Lower bounds from smaller clusters, for charges (−1, −1, +2, +1) of masses (3, 3, 1, 1) in a plane

Four point charges move in a continuous plane, with H = Σ pᵢ²/2mᵢ + Σᵢ<ⱼ qᵢqⱼ/rᵢⱼ and ħ = 1. Particles 1 to 4 have charges −1, −1, +2, +1 and masses 3, 3, 1, 1. E is the bottom of the spectrum, at zero total momentum, with identical particles symmetric in space. Labels such as 13 name groups of particles. Bound E by splitting H.

Bounds are rounded outwards (lower ones down, upper ones up). Gaps, and percentages of them, come from the printed numbers.

If H is split into pieces, E is at least the sum of their ground energies. An attraction −g/r with kinetic energy νk²/2, where the momentum k is conjugate to the separation, has the ground energy −2g²/ν. An isolated pair has ν = 1/mᵢ + 1/mⱼ:
attracting pairs | g | ν | energy alone
13, 23 | 2 | 4/3 | −6
14, 24 | 1 | 4/3 | −1.5

Drop the repulsions (12, 34) and divide each particle's kinetic energy equally among its attractions. Rounded down, the pairs get ν₁₃ = ν₁₄ = ν₂₃ = ν₂₄ = 2/3, so E ≥ −2[2 × 4/(2/3) + 2 × 1/(2/3)] = −30.000. Better, particle 1 gives all to 13; 2 gives all to 23; 3 gives 0.5 to 13 and 0.5 to 23; 4 gives 0.5 to 14 and 0.5 to 24. Then ν₁₃ = ν₂₃ = 5/6; ν₁₄ = ν₂₄ = 0.5, and E ≥ −2[2 × 4/(5/6) + 2 × 1/0.5] = −27.200.

At zero total momentum p₁ can be eliminated, and any combination Σcₙpₙ with cⱼ − cᵢ = 1 (and c₁ = 0) is conjugate to the separation of i and j. A semidefinite program picks
k₁₃ = 0.518p₂ + p₃ + 0.334p₄, ν₁₃ = 1.06
k₁₄ = 0.254p₂ + 0.164p₃ + p₄, ν₁₄ = 0.757
k₂₃ = −0.518p₂ + 0.482p₃ − 0.184p₄, ν₂₃ = 1.06
k₂₄ = −0.254p₂ − 0.09p₃ + 0.746p₄, ν₂₄ = 0.757
To three decimals, Σνk² is 0.667p₂² + 1.333p₃² + 1.332p₄² + 0.667p₂·p₃ + 0.667p₂·p₄ + 0.667p₃·p₄, and twice the kinetic energy is 0.667p₂² + 1.333p₃² + 1.333p₄² + 0.667p₂·p₃ + 0.667p₂·p₄ + 0.667p₃·p₄. Unrounded, the latter minus the former is positive semidefinite. So E ≥ −2[2 × 4/1.06 + 2 × 1/0.757] ≥ −20.379.

A triple can also keep part of a repulsion. Each takes a positive part of the kinetic form, which fixes its three ν (rounded here, with their shares of the isolated values; the rest of each is spent in triples that lack that pair). Its energy is at least inf (hφ)/φ for its Hamiltonian h and any φ > 0 (Barta). Here log φ is a polynomial of 255 terms in compactified distances, and Bernstein expansions verify the infimum. With optimized shares:
134 (and likewise 234): potential −0.64/r₁₃ − 1/r₁₄ + 1/r₃₄, with ν₁₃ = 0.3845 (29%), ν₁₄ = 0.8919 (67%), ν₃₄ = 0.4309 (22%). Its pair 14 alone would have −2.242, and the triple is above −2.2771.
123: potential −1.36/r₁₃ − 1.36/r₂₃ + 1/r₁₂, with ν₁₃ = 0.9190 (69%), ν₂₃ = 0.9190 (69%), ν₁₂ = 0.2123 (32%). Its pair 13 alone would have −4.025, and the triple is above −5.7230.
No attraction goes to 124. So E ≥ −2 × 2.2771 − 5.7230 ≥ −10.278.

From above, 200 correlated Gaussians give E ≤ −9.507, in ball arithmetic. Relative to that energy:
pieces | E ≥ | gap | seconds
pairs, equal shares | −30.000 | 216% | –
pairs, tuned shares | −27.200 | 186% | –
pairs, mixed momenta | −20.379 | 114% | 0.04
triples | −10.278 | 8.1% | 120
Thus −10.278 ≤ E ≤ −9.507, from the row for triples. Triples close 93% of the gap that pairs leave.

The rest is uncertified. The triples' own trial energies add up to −10.160, so up to about 15% of their gap comes from bounding them, and the rest from the splitting. With the repulsions dropped, the best triples would give about −19.4. In the Gaussian state the repulsion is 3.27 (12) and 1.49 (34), or 44% of the pairs' gap of 10.872. Each triple's mean in that state exceeds its bound. The last column is the loss, relative to |E|, of the best splitting without that triple and its copies.
triple | mean | excess, over all copies | loss without it
134 (×2) | −1.9940 | 0.5662 | 44%
123 | −5.5193 | 0.2037 | 45%

The relaxations' optimal ⟨1/r⟩, beside the Gaussian state's:
pairs | coupling | pairs' optimum | triples' optimum | Gaussians
12 | +1 | dropped | 2.7 | 3.27
13, 23 | −2 | 7.55 | 5.2 | 5.50
14, 24 | −1 | 5.28 | 2.3 | 0.883
34 | +2 | dropped | 1.2 | 0.743